Is there a bond in the 3dπ state of BLi⁷⁺?

An electron in ℝ³ has H = −½Δ − 5/r_A − 3/r_B in atomic units, with A and B fixed R apart. In ξ = (r_A+r_B)/R and η = (r_B−r_A)/R, the level that becomes 3d in the united atom, 3dπ, has axial angular momentum m = 1, no node in ξ and one node in η. With its energy E(R), does W = E + 15/R have a well, or dip under its limit at infinite R?

Bounds are rounded outwards (lower ones down, upper ones up), with distances after "good to" rounded up. The percentage and the limit on t come from the printed numbers, and are rounded down.

2pπ and 3dπ never cross, so at large R they end at −25/8 (n = 2 on A) and −25/18 (n = 3 on A), 3dπ with parabolic numbers n₁ = 0, n₂ = 1. There W ≈ −25/18 + 12/R − 27/(10R²) + 27/(25R³) (uncertified), which repels at long range through the charges 3 and 4 of the fragments.

With E = −2p²/R², 2r_Ar_B(H−E) is the sum of X = −∂(ξ²−1)∂ + 1/(ξ²−1) + p²(ξ²−1) − 8Rξ on ξ > 1 and Y = −∂(1−η²)∂ + 1/(1−η²) + p²(1−η²) − 2Rη on |η| < 1. X's lowest eigenvalue α and Y's second β grow with p and cancel at the level, so 3dπ lies above a trial energy exactly when α + β > 0 there. On Laguerre and Legendre series, X and Y are diagonal plus a sum of squares. Dropping the squares beyond a cut gives exact floors under α and β, and zeroing the coefficients beyond it gives ceilings. At R = 8, cuts at N Laguerre and L Legendre terms give:
N | L | W ≥ | W ≤ | above −25/18?
2 | 3 | −5.67 | 0.29 | undecided
2 | 5 | −1.60 | 0.15 | undecided
2 | 7 | −0.25 | 0.12 | yes
2 | 9 | 0.03 | 0.08 | yes
2 | 11 | 0.06 | 0.07 | yes

By the virial theorem the product RE falls as R grows, with slope −⟨−½Δ⟩. So a floor under E at R keeps W ≥ −25/18 inwards as far as (RE + 15)/(−25/18). From R = 50:
E(50) ≥ −1.45, so RW ≥ 50×(−1.45) + 15 = −57.5, good to 41.4.
E(41.4) ≥ −1.47, so RW ≥ 41.4×(−1.47) + 15 = −45.858, good to 33.1.
E(33.1) ≥ −1.49, so RW ≥ 33.1×(−1.49) + 15 = −34.319, good to 24.8.
E(24.8) ≥ −1.52, so RW ≥ 24.8×(−1.52) + 15 = −22.696, good to 16.4.
E(16.4) ≥ −1.59, so RW ≥ 16.4×(−1.59) + 15 = −11.076, good to 8.
E(8) ≥ −1.81, so RW ≥ 8×(−1.81) + 15 = 0.52, which isn't negative.
These 6 steps (40 ms) prove W ≥ −25/18 for all R ≤ 50. They exclude neither a well above −25/18 nor one beyond 50. The 12/R alone would allow steps of 12/(25/18) ≈ 8.64; the first is 8.6, and the shortest but the last 8.3.

At R = 8, E ≤ −1.806 lies at least 0.417 under −25/18, which is at least 22.2% of the repulsion 15/8. Multiplying both charges by t and dividing R by t multiplies E by t² and the repulsion by t³, so 3dπ would dip under its limit for t < 0.222.